Young-diagram inequalities for an SU(4) strip with three sites, one square and one pentagon per cell

For each n ∈ ℤ, the sites aₙ, bₙ and cₙ have four states (colours), P swaps two sites, and

H = Σₙ [3 [P(aₙ, bₙ) + P(aₙ, bₙ₊₁)] + 2 [P(bₙ, aₙ₊₁) + P(bₙ, cₙ₊₁) + P(cₙ, aₙ₊₂)]].

Bound the ground-state energy per cell, e, in exact rationals.

Bounds are rounded outwards (lower ones down, upper ones up), but values after ≈ are rounded to the nearest. The gap and percentages come from the printed bounds.

Averaged over n, let x = ⟨P(aₙ, bₙ)⟩, y = ⟨P(aₙ, bₙ₊₁)⟩, z = ⟨P(bₙ, aₙ₊₁)⟩ and u = ⟨P(bₙ, cₙ₊₁) + P(cₙ, aₙ₊₂)⟩/2, so that e = 3x + 3y + 2z + 4u. A block here is two groups of sites, with one coupling inside each and one between them. The sum P(A) of all swaps in a group equals Σ(column − row) over the boxes of its Young diagram, which has at most four rows and is written by row lengths. The swaps across are P(A; B) = P(A ∪ B) − P(A) − P(B), and α⊗β → γ gives the diagrams of A, B and A ∪ B. A block's lowest level, averaged over its images under the lattice's symmetries, is a linear inequality on the means, and a linear program combines these.

Single bonds give x ≥ −1, y ≥ −1, z ≥ −1 and u ≥ −1, so e ≥ −3 − 3 − 2 − 4 = −12. Such blocks of three or four gain nothing in x, y, z and u alone.

Blocks of five sites:
- P(a₁, a₂, a₃, c₃; b₂) is least for [211]⊗[1] → [2111], at −5 + 2 = −3, so x + y + z + u ≥ −3 (the last optimum had −4).
Then e = x + 2(x + y + z + u) + y + 2u ≥ −1 − 6 − 1 − 2 = −10. An optimal point is x = −1, y = −1, z = 0, u = −1. Such blocks of six gain nothing in x, y, z and u alone.

Bring in the uncoupled p = ⟨P(aₙ, aₙ₊₁) + P(bₙ, bₙ₊₁)⟩/2, which must cancel in the end:
- P(a₁, b₁, a₂, a₃, c₃; b₂) is least for [221]⊗[1] → [2211], at −5 + 2 = −3, tied with [311]⊗[1] → [3111], so x + y + z + u + p ≥ −3.
- 2P(b₁, b₂; a₁) − P(b₁, b₂) is least for [11]⊗[1] → [111], at 2(−3 + 1) − (−1) = −3, tied with [2]⊗[1] → [21], so 2x + 2y − p ≥ −3.
Then e = (3/2)(x + y + z + u) + (1/2)(x + y + z + u + p) + (1/2)(2x + 2y − p) + 2u ≥ −9/2 − 3/2 − 3/2 − 2 = −19/2 = −9.5. An optimal point is x = −1, y = −1/2, z = −1/2, u = −1, p = 0.

Bring in the uncoupled q = ⟨P(aₙ, cₙ) + P(cₙ, bₙ₊₁)⟩/2, r = ⟨P(aₙ, cₙ₊₁) + P(cₙ, bₙ₊₂)⟩/2 and t = ⟨P(aₙ, cₙ₊₂) + P(cₙ, bₙ₊₃)⟩/2, which must cancel in the end:
- P(a₁, c₁, a₂, a₃, c₃; b₂) is least for [221]⊗[1] → [2211], at −5 + 2 = −3, tied with [311]⊗[1] → [3111], so x + y + z + u + q ≥ −3.
- 2P(b₁, b₂, c₃; a₁, a₂) − P(a₁, a₂) is least for [111]⊗[2] → [2111], at 2(−5 + 3 − 1) − 1 = −7, tied with [21]⊗[11] → [2111] and [21]⊗[2] → [221], so 4x + 2y + 2z − p + 2r + 2t ≥ −7.
- 3P(a₁, a₂, c₃; b₂) − P(a₁, a₂, c₃) is least for [111]⊗[1] → [1111], at 3(−6 + 3) − (−3) = −6, tied with [21]⊗[1] → [211] and [3]⊗[1] → [31], so 3x + 3y + 3u − p − r − t ≥ −6.
- 2P(a₂, c₂; b₁) − P(a₂, c₂) is least for [11]⊗[1] → [111], at 2(−3 + 1) − (−1) = −3, tied with [2]⊗[1] → [21], so 2z + 2u − q ≥ −3.
Then e = (21/34)(x + y + z + u + p) + (11/34)(x + y + z + u + q) + (7/34)(4x + 2y + 2z − p + 2r + 2t) + (7/17)(3x + 3y + 3u − p − r − t) + (7/17)y + (11/34)(2z + 2u − q) + (20/17)u ≥ −63/34 − 33/34 − 49/34 − 42/17 − 7/17 − 33/34 − 20/17 = −158/17 ≈ −9.2941. An optimal point is x = −7/17, y = −1, z = −9/17, u = −1, p = −1/17, q = −1/17, r = −3/17, t = −1.

All two-group blocks of up to six among nine consecutive sites (ordered a₁, b₁, c₁, a₂, …), with 16 unknowns, give e ≥ −9.0873 from 14 inequalities, a separate certificate that is not printed. The uncoupled p, q, r and t were picked with hindsight, by trying subsets of the means in this program's certificate.

From above, take products of antisymmetrized blocks. A swap is −1 inside one, and between blocks its mean is the chance of equal colours. Periods of 1, 2, 3 and 4 cells were searched.
- Single sites, repeated every cell: give colour 1 to a₁, colour 2 to b₁ and colour 3 to c₁. Then x = 0, y = 0, z = 0 and u = 0, so e ≤ 0.
- Pairs, repeated every two cells: antisymmetrize a₁b₁ in colours {1, 2}, b₂c₃ in colours {3, 4} and c₂a₄ in colours {3, 4}. Then x = (−1 + 1/2)/2 = −1/4, y = 0, z = 0 and u = (2×0 − 2×1)/4 = −1/2, so e ≤ −11/4 = −2.75.
- Up to four sites, repeated every two cells: antisymmetrize a₁b₁a₂b₂ in a singlet; give colour 1 to c₁, c₂. Then x = −1, y = (−1 + 1/4)/2 = −3/8, z = (−1 + 1/4)/2 = −3/8 and u = 1/4, so e ≤ −31/8 = −3.875.

Numerically, weighted clusters of 8 sites certify e ≥ −9.018 (0.6 s for the best cluster tried), and a matrix-product state of bond dimension 32 certifies e ≤ −5.254 (25 s). The gap between the rational bounds −9.0873 (from all two-group blocks) and −31/8 is 5.21, about 63% of the best upper bound's depth below the infinite-temperature energy of 3.

The matrix-product state has x = −0.723, y = −0.469, z = −0.333, u = −0.253, p = −0.095, q = 0.342, r = 0.249 and t = 0.160 (uncertified).

With coupling J on the z and u bonds, e = 3x + 3y + Jz + 2Ju. Leaving out the uncoupled pairs, the inequalities above give:

J | optimal x, y, z, u | e ≥
0 to 3 | −1, −1, 0, −1 | −6 − 2J
3 to 12 | −1, 0, −1, −1 | −3 − 3J